The mean repulsion in the lowest S° level of three bosons on a centre of charge 4, from bounds on energies

Three identical spinless bosons of unit mass and charge −1 move around a fixed charge Z = 4. In the continuum and in atomic units, H = Σᵢ(pᵢ²/2 − 4/rᵢ) + Σᵢ<ⱼ 1/rᵢⱼ. The sector S° has L = 0 and odd parity, with multiplets at E₁ ≤ E₂ ≤ …. Enclose the mean of A = Σᵢ<ⱼ 1/rᵢⱼ in the exact state at E₁.

Bounds are rounded outwards (lower ones down, upper ones up), with the last percentage rounded down. Widths and that percentage come from the printed numbers.

Let E(s) be the lowest S° level of H + sA. Using the exact state as a trial function for it gives E(s) ≤ E₁ + s⟨A⟩. So an upper bound on E₁ and a lower bound on E(s) confine ⟨A⟩, from below if s > 0 and from above if s < 0. With 300 Gaussians exp(−Σ aᵢⱼ rᵢ·rⱼ) times u·(v × w), with u, v and w linear in the rᵢ, projected on S°, E₁ ≤ −2.77184821. That state has ⟨A⟩ = 0.54460, which isn't a bound. A separate calculation gives E₁ ≥ −2.772 and E₂ ≥ −2.697.

The free step is s = −1, where the sector begins with 2p3p4p and 2p3d4d at −3.389. It gives ⟨A⟩ ≤ 0.618. For comparison, unscreened orbitals (94.5% 2p3p4p and 5.5% 2p3d4d) have 0.1716Z = 0.686.

Smaller steps need Temple's inequality, and so a lower bound ρ on the second level of H + sA. For s > 0, A ≥ 0 lets ρ stay at −2.697. For s < 0, H + sA = (1 − |s|)H + |s|(H − A), so ρ = −2.697(1 − |s|) − 3.389|s| will do. We reoptimize the Gaussians for each s, and use the form of the inequality that weights the residual by inverse kinetic energy, in ball arithmetic. The sixth column is the width of E(s)'s enclosure divided by the size of s.
s | ρ | E(s) ≤ | E(s) ≥ | ⟨A⟩ | width per step | seconds
−0.05 | −2.732 | −2.79926957 | −2.79927530 | ≤ 0.54855 | 1.1×10⁻⁴ | 27
−0.02 | −2.711 | −2.78277089 | −2.78277601 | ≤ 0.54639 | 2.6×10⁻⁴ | 27
−0.005 | −2.701 | −2.77457313 | −2.77457803 | ≤ 0.54597 | 9.8×10⁻⁴ | 27
−0.002 | −2.699 | −2.77293772 | −2.77294258 | ≤ 0.54719 | 0.0024 | 25
0.002 | −2.697 | −2.77075932 | −2.77076421 | ≥ 0.54200 | 0.0024 | 25
0.005 | −2.697 | −2.76912714 | −2.76913216 | ≥ 0.54321 | 0.0010 | 26
0.02 | −2.697 | −2.76098704 | −2.76099281 | ≥ 0.54277 | 2.9×10⁻⁴ | 28
0.05 | −2.697 | −2.74481128 | −2.74481958 | ≥ 0.54057 | 1.7×10⁻⁴ | 27

The best steps are 0.005 and −0.005, so 0.54321 ≤ ⟨A⟩ ≤ 0.54597, a width of 0.51% of 0.54460. At s = 0 the same inequality gives E₁ ≥ −2.77185342, a width of only 5.2×10⁻⁶. The upper bounds at s = 0 and ±0.05 bend as −0.077s², so a step costs about 0.077|s| + 5.2×10⁻⁶/|s|. That is least at |s| = 0.0082, where the two sides add up to 0.0025, against the actual 0.0028.

With −2.77185342 ≤ E₁ ≤ −2.77184821, the virial theorem 2E₁ = ⟨A⟩ − 4⟨Σ1/rᵢ⟩ puts ⟨Σ1/rᵢ⟩ in [1.52172, 1.52242], against 1.695 without repulsion. By Jensen's inequality the mean distance between two bosons is at least 3/0.54597 ≥ 5.49, and the trial state's is 7.19. The unscreened 0.686 is at least 25% too high.